Weighted clusters for the spin-1/2 Heisenberg model on the Union Jack lattice with centred triangles, J = (1, 1, 1, 1)

Spins 1/2 sit on the infinite Union Jack lattice with centred triangles. Its 2D cell has six sites (A, B, C1 to C4), and A(1,0) is A shifted by (1,0) cells. Each cell's 18 bonds form four symmetry classes:
class 1, J₁ = 1: A–A(1,0), A–A(0,1) (making a connected net)
class 2, J₂ = 1: A–B, A–B(1,0), A–B(0,−1), A–B(1,−1) (making a connected net)
class 3, J₃ = 1: A–C1, A–C1(1,0), A–C2, A–C2(1,0), A–C3, A–C3(0,−1), A–C4, A–C4(0,−1) (spokes, making a connected net)
class 4, J₄ = 1: B–C1(0,1), B–C2, B–C3, B–C4(−1,0) (spokes, making four-arm stars)
H = Σ J Sᵢ·Sⱼ counts each bond once, with ħ = 1. Bound the ground-state energy per site, e.

Bounds are rounded outwards (lower ones down, upper ones up). Gaps and percentages come from the printed numbers.

Let c₁, c₂, c₃, c₄ be the means of ⟨S·S⟩ over each class. Then e = (1/3)c₁ + (2/3)c₂ + (4/3)c₃ + (2/3)c₄. Adding angular momenta shows c₂ + c₃ + c₄ ≥ −3/4 on a triangle (A, B, C3) and c₁ + 2c₃ ≥ −3/4 on a triangle (A, C1, A(−1,0)). Multiplying by 2/3 and 1/3 and summing gives e ≥ −0.7500.

Any state bounds e from above. These repeat a unit along the given cell vectors, perhaps with commuting or disjoint gates on top, so that interval arithmetic can evaluate them on the infinite lattice.
optimized unit | repeated by | e ≤
six unentangled spins | (1,0) (0,1) | −0.2916
six spins with 18 commuting gates exp(−iθSᶻSᶻ), one a bond, in local axes | (1,0) (0,1) | −0.4464
one 12-site cluster | (1,1) (1,−1) | −0.4454
one 12-site cluster joined by three 4-site gates | (1,1) (1,−1) | −0.4761

For Anderson's cluster bound, spread one cell's total couplings, 2 for c₁, 4 for c₂, 8 for c₃ and 4 for c₄, over the matching terms in a cluster, to make an operator W. Averaged over its symmetry copies, ⟨W⟩ = 6e in the ground state, so e ≥ λ/6 for its lowest eigenvalue λ. The weights can be tuned, and other terms added with weights that cancel over equivalent places, since neither changes that average. These are six of 48 clusters tried with tuned weights, each the best trade-off of bound and simplicity in its size range, except V, picked as a weaker contrast:
I, a triangle with three of its 17 neighbours: A, B, C3, A(0,1), C2, C4
II, a class-2 bond with six of its 18 neighbours: A, B, C2, C3, A(−1,0), A(0,1), C1, C4
III, B with its eight neighbours and two further sites: B, A(−1,1), C1(0,1), C4(−1,0), A(−1,0), A(0,1), A, C2, C3, C1, C4
IV, a triangle with ten of its 17 neighbours: A, B, C3, A(0,1), C2, A(−1,0), A(−1,1), C1(0,1), C4(−1,0), C4, B(1,0), C1, C2(1,0)
V, B with its eight neighbours and four further sites: B, A, A(−1,0), A(0,1), A(−1,1), C2, C3, C1(0,1), C4(−1,0), C1, C4, C2(0,1), C3(−1,0)
VI, a class-1 bond with twelve of its 26 neighbours and two further sites: A, A(1,0), C1(1,0), C2(1,0), B(1,0), B(1,−1), C1(1,1), C2(1,−1), A(0,1), A(0,−1), A(1,1), A(1,−1), C4, C3(1,0), C4(0,−1), C3(1,−1)

The table has certified lower bounds on e, with the number of free weights in brackets. The gap is from a row's best bound to the best trial state's energy, relative to that energy's magnitude, 0.4761.
cluster | sites | bonds by class | equal weights | tuned weights | added pair terms | added four-site terms | gap | seconds
I | 6 | 1+2+5+2 | −0.7432 | −0.6644 (6) | none free | −0.6609 (13) | 39% | 0.1
II | 8 | 2+3+8+2 | −0.7204 | −0.6255 (4) | none free | −0.6206 (10) | 30% | 0.2
III | 11 | 4+4+12+4 | −0.6151 | −0.5777 (9) | −0.5746 (17) | not run | 21% | 0.5
IV | 13 | 4+6+13+6 | −0.6190 | −0.5515 (25) | −0.5464 (53) | not run | 15% | 9
V | 13 | 4+4+16+4 | −0.5879 | −0.5729 (1) | none free | none free | 20% | 1
VI | 16 | 7+8+16+8 | −0.6086 | −0.5625 (8) | −0.5599 (13) | not run | 18% | 24
On IV, tuned weights close 47% of the gap from −0.6190 and added pair terms 3.6%. The 13 sites of IV beat the 16 of VI by 0.0135.

Number the sites of VI from 1 to 16. Each row's terms share its weight evenly.
for | terms | equal weight | mean in a ground state of that W | tuned weight
c₁ | 1–2 | 2/7 | 0.220 | 0.94
c₁ | 1–9, 1–10, 2–11, 2–12 | 8/7 | 0.043 | 0.96
c₁ | 9–11, 10–12 | 4/7 | 0.053 | 0.1
c₂ | 1–5, 1–6, 2–5, 2–6 | 2 | −0.050 | 2.76
c₂ | 5–9, 5–11, 6–10, 6–12 | 2 | 0.180 | 1.24
c₃ | 1–3, 1–4, 2–3, 2–4 | 2 | −0.444 | 3.54
c₃ | 1–13, 1–15, 2–14, 2–16 | 2 | −0.084 | 3.01
c₃ | 7–9, 7–11, 8–10, 8–12 | 2 | −0.329 | 0.38
c₃ | 9–13, 10–15, 11–14, 12–16 | 2 | −0.604 | 1.07
c₄ | 3–6, 4–5 | 1 | −0.077 | 1.29
c₄ | 5–7, 6–8 | 1 | −0.452 | 0.63
c₄ | 5–13, 5–14, 6–15, 6–16 | 2 | −0.302 | 2.08
Equal weights let c₃ be −0.604 on 9–13 but −0.084 on the equivalent 1–13. Tuning gives these two terms the weights 0.27 and 0.75, and both means become −0.316 in a mixture of the tuned W's lowest states. For total Sᶻ = 0, 1, 2, 3, 4, W's lowest levels are −3.3751, −3.3741, −3.3741, −3.3315, −3.2849, and no other sector goes below the least of them. With these rounded weights, interval Cholesky factorization proves W ≥ −3.3751, so e ≥ −0.5626. The table's −0.5625 comes from a separate certificate, with the weights tuned to seven decimals.

That optimum still tells apart operators that the lattice makes equivalent. Added terms equalize the set below, the best of up to four tried, using three of the five further free weights.
added terms | mean beforehand | weight
S·S on 1–7, 1–8, 2–7, 2–8 | −0.025 | 0.17
S·S on 1–14, 1–16, 2–13, 2–15 | −0.022 | 0.62
S·S on 3–10, 3–12, 4–9, 4–11 | −0.061 | −0.55
S·S on 9–14, 10–16, 11–13, 12–15 | −0.056 | −0.24
The twelve earlier weights are now 1.27, 0.7, 0.03, 3.19, 0.81, 3.66, 2.96, 0.34, 1.04, 1.33, 0.59, 2.08. With this rounding, W ≥ −3.3617, so e ≥ −0.5603, a gain of 0.0023. The table's −0.5599 comes from a separate certificate, with all 13 free weights tuned to seven decimals.

The best lower bound is the table's entry for IV with added pair terms, whose certificate isn't printed. So −0.5464 ≤ e ≤ −0.4761, which is 0.1845 to 0.2548 below the unentangled state's −0.2916.
uncertified mean | optimum of cluster IV | best trial state | difference × coefficient in e
c₁ | 0.0133 | 0.1007 | 0.0291
c₂ | 0.0384 | 0.0995 | 0.0407
c₃ | −0.2768 | −0.2556 | 0.0283
c₄ | −0.3110 | −0.3528 | −0.0279
The last column adds up to 0.0702, which differs from cluster IV's gap of 0.0703 owing to rounding.

Retuning cluster IV, without added terms, at other values of J₃ gives these bounds, beside its uncertified means:
J₃ | e ≥ | c₁ | c₂ | c₃ | c₄
0.25 | −0.4192 | −0.49 | −0.003 | −0.01 | −0.37
0.5 | −0.4271 | −0.46 | −0.01 | −0.04 | −0.36
0.75 | −0.4643 | −0.11 | −0.01 | −0.23 | −0.29
1.25 | −0.6496 | 0.08 | 0.07 | −0.30 | −0.32
1.5 | −0.7532 | 0.11 | 0.10 | −0.32 | −0.33
2 | −0.9694 | 0.15 | 0.13 | −0.33 | −0.35
Used as a trial state at another J₃, the original ground state has energy e + ((4/3)c₃)(J₃ − 1), which can't be below that row's bound. Since e ≤ −0.4761, J₃ = 2 gives c₃ ≥ (−0.9694 + 0.4761)/(4/3) ≥ −0.370 and J₃ = 0.5 gives c₃ ≤ (−0.4271 + 0.4761)/(−2/3) ≤ −0.073.